Bounds from concavity in the Hubbard model with correlated hopping on a chain with triangles and five sites per cell at n = 1

Spin-½ electrons move on an infinite one-dimensional lattice with sites A, B, C, D and E in each cell. Each cell's bonds, with the far end's cell offset in brackets, are of four types:
  α: A–C, A–D
  β: B–C, C–E, B–D(1), E–D(1)
  γ: B–E
  δ: C–D
Coordination numbers are 2 for A, 3 for B and E, and 4 for C and D.

  H = Σ_bonds [−t T_ij + κ(X_ij + X_ji)] + Σ_sites U d_i,

with T_ij = Σ_σ (c†_iσ c_jσ + h.c.), n_i = n_i↑ + n_i↓, d_i = n_i↑ n_i↓ and X_ij = Σ_σ (c†_iσ c_jσ + h.c.) n_i,−σ. Here t = 1, κ = −0.5 and U = 5. There is n = 1 electron per site, and e is the ground-state energy per site. What do energy bounds at other values of U prove about w = ⟨∂H/∂U⟩ per site, in any ground state at U = 5?

Bounds on e and w are rounded outwards (lower ones down, upper ones up). Gaps come from the printed numbers.

Here w = 0.2⟨d_i on A⟩ + 0.4⟨d_i on B and E⟩ + 0.4⟨d_i on C and D⟩, averaged over equivalent terms. The ground state at U = 5 is a trial state at any other U, so e(U) ≤ e(5) + (U − 5)w. A lower bound at a larger U therefore limits w from below, and one at a smaller U from above.

Lower bounds come from Anderson's argument. In a symmetry-averaged state equivalent terms have equal means, so one cell of H − μ Σ n_i has the same mean as any cluster operator h with the same total coefficient for each type of term. That mean is at least the lowest level of h over all particle numbers, or the sum of these if several clusters share h. The equivalent sites are B ~ E and C ~ D. The coefficients are optimized on the sites A0 B0 C0 D0 (I) and B0 C0 E0 D1 (II), and then on A0 B0 C0 D0 E0 A1 C1 D1, there with T_ij and S_i·S_j allowed on further pairs (S_i the spin at i), in 5 s a point. Sites are named by position, so B1 is site B of cell 1. Upper bounds are from matrix-product states of bond dimension up to 56. The gap between the two is given relative to the energy that the upper bound gains over uncorrelated sites, filled at random so as to minimize just the on-site terms. These have energy 0.

At U = 5, with sites numbered from 1 as listed, the coefficients on four sites, at μ = 1.98, round to
  h on I = −0.65 T_13 − 1.35 T_14 − 0.09 T_23 − T_34 − 0.75 X_13 − 0.25 X_14 − 1.45 X_31 + 0.45 X_41 + 0.13 X_23 − 0.66 X_32 − 1.26 X_34 + 0.26 X_43 + 5 d_1 − 0.11 d_2 + 5.18 d_3 + 2.86 d_4 − 1.98 n_1 + 0.07 n_2 − 0.48 n_3 − 2.72 n_4.
  h on II = −3.91(T_12 + T_14 + T_23 + T_34)/4 − T_13 − 2.13(X_12 + X_14 + X_32 + X_34)/4 − 1.34(X_21 + X_23 + X_41 + X_43)/4 − (X_13 + X_31)/2 + 10.11(d_1 + d_3)/2 + 1.96(d_2 + d_4)/2 − 4.03(n_1 + n_3)/2 − 0.76(n_2 + n_4)/2.
With 0, 1, 2, … electrons the lowest levels are about 0.00, −4.14, −7.62, −7.790, −7.795, −7.799, −7.18, −4.30, 2.71 on I; 0.00, −4.06, −8.29, −8.83, −9.015, −9.014, −7.07, −2.55, 2.49 on II. The proved minima give e ≥ [−7.7990 − 9.0149 + 1.98 × 5]/5 ≥ −1.383. A separate certificate, not shown, has less rounded coefficients, and its own minima over all particle numbers give −1.382.

At U = 10, the coefficients on four sites, at μ = 3.36, round to
  h on I = −0.81 T_13 − 1.19 T_14 − 0.58 T_23 − T_34 − 0.73 X_13 − 0.27 X_14 − 1.41 X_31 + 0.41 X_41 + 0.4 X_23 − 0.8 X_32 − 1.32 X_34 + 0.32 X_43 + 10 d_1 − 0.15 d_2 + 13.09 d_3 + 3.85 d_4 − 3.36 n_1 + 0.05 n_2 − 1.91 n_3 − 2.65 n_4.
  h on II = −3.42(T_12 + T_14 + T_23 + T_34)/4 − T_13 − 2.4(X_12 + X_14 + X_32 + X_34)/4 − 1.2(X_21 + X_23 + X_41 + X_43)/4 − (X_13 + X_31)/2 + 20.15(d_1 + d_3)/2 + 3.06(d_2 + d_4)/2 − 6.77(n_1 + n_3)/2 − 2.16(n_2 + n_4)/2.
The levels are about 0.00, −4.80, −8.88, −9.659, −9.660, −9.659, −8.26, −1.80, 11.05 on I; 0.00, −5.11, −9.67, −10.82, −11.645, −11.646, −10.01, −3.34, 5.35 on II. The proved minima give e ≥ [−9.6601 − 11.6464 + 3.36 × 5]/5 ≥ −0.902. A separate certificate with less rounded coefficients gives −0.901.

The table's other lower bounds, including all those on 8 sites, come from separate certificates that are not shown. Unless stated otherwise, what follows uses the better lower bound in each row.
U | lower bound, 4 sites | lower bound, 8 sites | upper bound | gap
0 | −2.327 | −2.147 | – | –
1.25 | −2.031 | −1.870 | – | –
2.5 | −1.781 | −1.620 | −1.585 | 2.2%
3.75 | −1.565 | −1.396 | – | –
5 | −1.382 | −1.203 | −1.165 | 3.3%
7.5 | −1.100 | −0.907 | – | –
10 | −0.901 | −0.710 | −0.689 | 3.0%
15 | −0.649 | −0.486 | – | –
20 | −0.499 | −0.369 | – | –

The chords from U = 5 are:
  to 0: w ≤ (−1.165 + 2.147)/5 ≤ 0.197
  to 1.25: w ≤ (−1.165 + 1.870)/3.75 ≤ 0.188
  to 2.5: w ≤ (−1.165 + 1.620)/2.5 ≤ 0.182
  to 3.75: w ≤ (−1.165 + 1.396)/1.25 ≤ 0.185
  to 7.5: w ≥ (−0.907 + 1.165)/2.5 ≥ 0.103
  to 10: w ≥ (−0.710 + 1.165)/5 ≥ 0.091
  to 15: w ≥ (−0.486 + 1.165)/10 ≥ 0.067
  to 20: w ≥ (−0.369 + 1.165)/15 ≥ 0.053
So 0.103 ≤ w ≤ 0.182, from U = 7.5 and 2.5. The trial state has 0.140 (uncertified). With four sites the range is 0.052 to 0.231. The short chord to 3.75 is not the best, and over so small a step the gap 0.038 amounts to 0.030 in w.

At U = 2.5 the best chords go to 5 and 0: w ≥ (−1.203 + 1.585)/2.5 ≥ 0.152 and w ≤ (−1.585 + 2.147)/2.5 ≤ 0.225, against 0.191 in the trial state.
At U = 10 the best chords go to 15 and 7.5: w ≥ (−0.486 + 0.689)/5 ≥ 0.040 and w ≤ (−0.689 + 0.907)/2.5 ≤ 0.088, against 0.061 in the trial state.
Thus w falls by at least 0.064 from U = 2.5 to 10. Concavity also fills in the table: e(6.25) is at least the average of −1.203 and −0.907, so at least −1.055, and at most −1.165 + 1.25 × (0.182) ≤ −0.937.